Solvable potentials from below for a quartic single well

(a) A particle on the line has H = −d²/dx² + V with V = 2x⁴ − x³/4 + 2x² − x (ħ²/2m = 1). E₀ < E₁ < … are its levels. Bound the first levels from below, each by its own solvable potential, and enclose the spacing E₁ − E₀.
(b) As in (a), with V = 2x⁴ − x³/4 + 2x² − 9x.

Bounds are rounded outwards (lower ones down, upper ones up). Percentages and bounds on E₁ − E₀ come from the rounded numbers as printed.

(a) By the min–max principle, V ≥ V₀ + C everywhere puts each level at least C above the matching level of V₀. The best V₀ can differ for each n.

Level n = 0. The harmonic potential V₀ = 49x²/16 − 49x/48 has levels eₙ = (7/4)(2n + 1) − 49/576. Since
  V − V₀ + 3/16 = 2x⁴ − x³/4 − 17x²/16 + x/48 + 3/16 = (x + 1/2)²[2(x − 9/16)² + 73/4992] + (25/624)(x − 4/5)² ≥ 0
min–max gives E₀ ≥ 959/576 − 3/16 = 851/576.

Level n = 1. The harmonic potential V₀ = 441x²/100 − 441x/400 has levels eₙ = (21/10)(2n + 1) − 441/6400. Since
  V − V₀ + 4/5 = 2x⁴ − x³/4 − 241x²/100 + 41x/400 + 4/5 = (x + 3/4)²[2(x − 13/16)² + 13/3200] + (1/64)(x − 179/100)² + 199/40000 ≥ 0
min–max gives E₁ ≥ 39879/6400 − 4/5 = 34759/6400.

Level n = 2. The harmonic potential V₀ = 144x²/25 − 144x/125 has levels eₙ = (12/5)(2n + 1) − 36/625. Since
  V − V₀ + 47/25 = 2x⁴ − x³/4 − 94x²/25 + 19x/125 + 47/25 = 2(x² − x/16 − 19/20)² + (103/3200)(x − 684/515)² + 1173/64375 ≥ 0
min–max gives E₂ ≥ 7464/625 − 47/25 = 6289/625.

Upper bounds. The eigenvalues of H on any two-dimensional subspace, its Ritz values, lie above E₀ and E₁ in turn. Take φ = e^(−5(x − 1/8)²/4) and the orthogonal χ = (x − 1/8)φ. Matrix elements are taken as (g, Hh) = ∫(g′h′ + Vgh). Averaging over the normalized φ², x is Gaussian with mean 1/8 and variance 1/5, so ⟨x⟩ = 1/8, ⟨x²⟩ = 69/320, ⟨x³⟩ = 197/2560, ⟨x⁴⟩ = 14233/102400, ⟨x⁵⟩ = 12933/163840 and ⟨x⁶⟩ = 975577/6553600. Then
  (φ, Hφ) = ⟨2x⁴ − x³/4 + 33x²/4 − 41x/16 + 25/256⟩ = 14233/51200 − 197/10240 + 2277/1280 − 41/128 + 25/256 = 363/200
  (φ, Hχ) = ⟨2x⁵ − x⁴/2 + 265x³/32 − 115x²/32 − 533x/256 + 615/2048⟩ = 12933/81920 − 14233/204800 + 10441/16384 − 1587/2048 − 533/2048 + 615/2048 = −59/6400
  (χ, Hχ) = ⟨2x⁶ − 3x⁵/4 + 267x⁴/32 − 1185x³/256 − 529x²/128 + 607x/512 + 15129/16384⟩ = 975577/3276800 − 38799/655360 + 3800211/3276800 − 46689/131072 − 36501/40960 + 607/4096 + 15129/16384 = 489/400
  ‖χ‖² = ⟨x² − x/4 + 1/64⟩ = 69/320 − 1/32 + 1/64 = 1/5
The Ritz values solve (E − 363/200)(E − 489/80) = 3481/8192000, so E₀ ≤ 3171/800 − √((1719/800)² + 3481/8192000) < 1.82 and E₁ ≤ 3171/800 + √((1719/800)² + 3481/8192000) < 6.12.

So 1.47 ≤ E₀ ≤ 1.82 and 5.43 ≤ E₁ ≤ 6.12, which gives 3.61 ≤ E₁ − E₀ ≤ 4.65. Numerically (not certified) the levels are 1.779, 6.064 and 11.228, so the lower bounds 1.47, 5.43 and 10.06 miss by 7.2%, 15% and 27% of the first spacing.

(b) Level n = 0. The harmonic potential V₀ = 49x²/9 − 245x/27 has levels eₙ = (7/3)(2n + 1) − 1225/324. Since
  V − V₀ + 5/3 = 2x⁴ − x³/4 − 31x²/9 + 2x/27 + 5/3 = 2(x² − x/16 − 7/8)² + (55/1152)(x − 50/33)² + 23/891 ≥ 0
min–max gives E₀ ≥ −469/324 − 5/3 = −1009/324.

Level n = 1. The harmonic potential V₀ = 25x²/4 − 75x/8 has levels eₙ = (5/2)(2n + 1) − 225/64. Since
  V − V₀ + 5/2 = 2x⁴ − x³/4 − 17x²/4 + 3x/8 + 5/2 = 2(x² − x/16 − 11/10)² + (1/32)(x + 8/5)² + 71x²/640 ≥ 0
min–max gives E₁ ≥ 255/64 − 5/2 = 95/64.

Level n = 2. With the same comparison to V₀ = 25x²/4 − 75x/8, min–max gives E₂ ≥ 575/64 − 5/2 = 415/64.

Upper bounds. Take φ = e^(−3(x − 2/3)²/2) and the orthogonal χ = (x − 2/3)φ. Averaging over the normalized φ², x is Gaussian with mean 2/3 and variance 1/6, so ⟨x⟩ = 2/3, ⟨x²⟩ = 11/18, ⟨x³⟩ = 17/27, ⟨x⁴⟩ = 235/324, ⟨x⁵⟩ = 439/486 and ⟨x⁶⟩ = 7037/5832. Then
  (φ, Hφ) = ⟨2x⁴ − x³/4 + 11x² − 21x + 4⟩ = 235/162 − 17/108 + 121/18 − 14 + 4 = −643/324
  (φ, Hχ) = ⟨2x⁵ − 19x⁴/12 + 67x³/6 − 85x²/3 + 15x − 2/3⟩ = 439/243 − 4465/3888 + 1139/162 − 935/54 + 10 − 2/3 = −379/1296
  (χ, Hχ) = ⟨2x⁶ − 35x⁵/12 + 110x⁴/9 − 322x³/9 + 278x²/9 − 20x/3 + 1/9⟩ = 7037/2916 − 15365/5832 + 12925/1458 − 5474/243 + 1529/81 − 40/9 + 1/9 = 1283/1944
  ‖χ‖² = ⟨x² − 4x/3 + 4/9⟩ = 11/18 − 8/9 + 4/9 = 1/6
The Ritz values solve (E + 643/324)(E − 1283/324) = 143641/279936, so E₀ ≤ 80/81 − √((107/36)² + 143641/279936) < −2.0 and E₁ ≤ 80/81 + √((107/36)² + 143641/279936) < 4.1.

So −3.2 ≤ E₀ ≤ −2.0 and 1.4 ≤ E₁ ≤ 4.1, which gives 3.4 ≤ E₁ − E₀ ≤ 7.3. Numerically (not certified) the levels are −2.11, 3.90 and 9.72, so the lower bounds −3.2, 1.4 and 6.4 miss by 18%, 42% and 55% of the first spacing.